Klein–Gordon levels of a pion bound to a hollow Zr nucleus, from both sides

In the continuum in three dimensions (ħ = c = 1, unit mass), (E − V)²ψ = (1 − ∇²)ψ with V = −0.292/2.9 for r < 2.9 and −0.292/r beyond. This models a fixed nucleus with Z = 40, with rounded parameters and no other forces, and mc² is taken as 139.6 MeV. Bound the lowest positive E for ℓ = 0, ℓ = 1 and ℓ = 2. Errors are relative to the binding energy 1 − E.

Bounds are rounded outwards (lower ones down, upper ones up). Errors come from the printed numbers.

In each sector, and for any φ(r), completing a square gives 1 − ∇² ≥ M = 1 + φ′ + (2ℓ + 2)φ/r − φ². A solution needs (E − V)² ≥ M somewhere, and V ≤ 0, so E ≥ inf L with L = V + √M. From above, a trial energy E < 1 is at or above the level once ⟨(E − V)²⟩ ≥ 1 + ⟨p²⟩ in some state, so any reduced radial function u gives E ≤ ⟨V⟩ + √(1 + ⟨p²⟩ − ⟨V²⟩ + ⟨V⟩²). From a simple start, and with coefficients from convex optimization, each step adds the term that does best and can be rounded and proved in interval arithmetic, with near ties going to the shorter formula. A few of the others, picked by rank, are compared with it, using unrounded and uncertified optima. The tables give L at a few radii, the lower bound's error, and the time to round and prove it. Errors are measured from the middle of a validated node count's interval.

Take ℓ = 0. As V ≥ −0.292/r, N = ½ + √(0.25 − 0.085264) ≈ 0.905877 gives E ≥ N/√(N² + 0.085264) ≥ 0.9517 (49%).
1. With φ = 0.29, M = 0.58/r + 0.9159 and L ≥ 0.9556, tightest at r ≈ 2.9.
2. Adding r e^(−r) removes 78% of the error. That gain would be 72% as large with e^(−0.5r) and 9.4% with e^(−0.2r). With φ = 0.242 − 0.46r e^(−r), M = 0.484/r + 0.941436 − 1.38e^(−r) + 0.68264r e^(−r) − 0.2116r²e^(−2r) and L ≥ 0.965, tightest at r ≈ 2.9 and 7.3.
A node count gives 0.9676759 < E < 0.9676760.
step | L(1) | L(3.2) | L(6.1) | L(10) | L(20) | error | time
1 | 1.1224 | 0.9562 | 0.9576 | 0.9577 | 0.9575 | 37% | 10 ms
2 | 0.9671 | 0.9679 | 0.9655 | 0.9658 | 0.9681 | 8.3% | 80 ms
u = r e^(−0.2r) has ⟨p²⟩ = 1/25 = 0.04, ⟨V⟩ ≈ −0.050817 and ⟨V²⟩ ≈ 0.003273, so the root is about 1.019465 and E ≤ 0.96865 (3.0%). u = r e^(−0.241√(r² + 9)) has ⟨p²⟩ ≈ 0.0435121, ⟨V⟩ ≈ −0.0534691 and ⟨V²⟩ ≈ 0.0035053, so the root is about 1.0212080 and E ≤ 0.967739 (0.20%). The Schrödinger level, near 0.968211 with its rest mass, is too high by about 1.7%.

Take ℓ = 1. As V ≥ −0.292/r, N = ½ + √(2.25 − 0.085264) ≈ 1.97130 gives E ≥ N/√(N² + 0.085264) ≥ 0.989206 (0.55%).
1. With φ = 0.1517, M = 0.6068/r + 0.97698711 and L ≥ 0.98842, tightest at r ≈ 2.9 and ∞.
2. Adding r/(0.25 + r²) removes 93% of the error. That gain would be 99.6% as large with 1/(0.5 + r). With φ = 0.1465 + 0.029r/(0.25 + r²), M = 0.586/r + 0.97853775 + 0.145/(0.25 + r²) − 0.008497r/(0.25 + r²) − 0.058841r²/(0.25 + r²)² and L ≥ 0.989206, tightest at r ≈ 11.
A node count gives 0.98926518 < E < 0.98926519.
step | L(4) | L(9.4) | L(16) | L(25) | L(40) | error | time
1 | 0.98940 | 0.98949 | 0.98918 | 0.98895 | 0.98877 | 7.9% | 10 ms
2 | 0.989217 | 0.989206 | 0.989207 | 0.989208 | 0.989209 | 0.55% | 0.1 s
u = r² e^(−0.15r) has ⟨p²⟩ = 9/400 = 0.0225, ⟨V⟩ ≈ −0.02184074 and ⟨V²⟩ ≈ 0.00062294, so the root is about 1.01111526 and E ≤ 0.9892746 (0.088%). u = r² e^(−0.148√(r² + 2.25)) has ⟨p²⟩ ≈ 0.02157169, ⟨V⟩ ≈ −0.02139341 and ⟨V²⟩ ≈ 0.00059574, so the root is about 1.01066000 and E ≤ 0.9892666 (0.013%).

Take ℓ = 2. As V ≥ −0.292/r, N = ½ + √(6.25 − 0.085264) ≈ 2.9828886 gives E ≥ N/√(N² + 0.085264) ≥ 0.995242772 (0.0010%).
1. With φ = 0.1018, M = 0.6108/r + 0.98963676 and L ≥ 0.9948, tightest at r = ∞.
2. Adding r/(4 + r²) removes 99% of the error. That gain would be 99.7% as large with 1/(2 + r). With φ = 0.0973 + 0.0226r/(4 + r²), M = 0.5838/r + 0.99053271 + 0.1582/(4 + r²) − 0.00439796r/(4 + r²) − 0.04571076r²/(4 + r²)² and L ≥ 0.99524, tightest at r ≈ 30.
3. Adding e^(−0.5r) removes 92% of the error. That gain would be 99% as large with r/(25 + r²). With φ = 0.097415 + 0.01763r/(4 + r²) + 0.006e^(−0.5r), M = 0.58449/r + 0.990510317775 + 0.036e^(−0.5r)/r − 0.00416898e^(−0.5r) + 0.12341/(4 + r²) − 0.0034348529r/(4 + r²) − 0.000036e^(−r) − 0.00021156r e^(−0.5r)/(4 + r²) − 0.0355708169r²/(4 + r²)² and L ≥ 0.9952426, tightest at r ≈ 34.
A node count gives 0.9952428196 < E < 0.9952428197.
step | L(10) | L(22) | L(34) | L(50) | L(70) | error | time
1 | 0.99584 | 0.99539 | 0.99521 | 0.99509 | 0.99501 | 9.3% | 20 ms
2 | 0.9952942 | 0.9952421 | 0.9952402 | 0.9952423 | 0.9952448 | 0.059% | 80 ms
3 | 0.99524269 | 0.99524289 | 0.99524260 | 0.99524273 | 0.99524293 | 0.0046% | 0.2 s
u = r³ e^(−0.098r) has ⟨p²⟩ = 0.009604, ⟨V⟩ ≈ −0.0095386249 and ⟨V²⟩ ≈ 0.0001091732, so the root is about 1.0047814748 and E ≤ 0.995242850 (0.00064%). u = r^2.99 e^(−0.0977r) has ⟨p²⟩ ≈ 0.00960926630, ⟨V⟩ ≈ −0.00954122759 and ⟨V²⟩ ≈ 0.00010930554, so the root is about 1.00478405430 and E ≤ 0.9952428268 (0.00015%).

Without the node counts, the best bounds above put the steps from one of these levels to the next between 2.99 and 3.39 MeV, and between 0.8342 and 0.8428 MeV.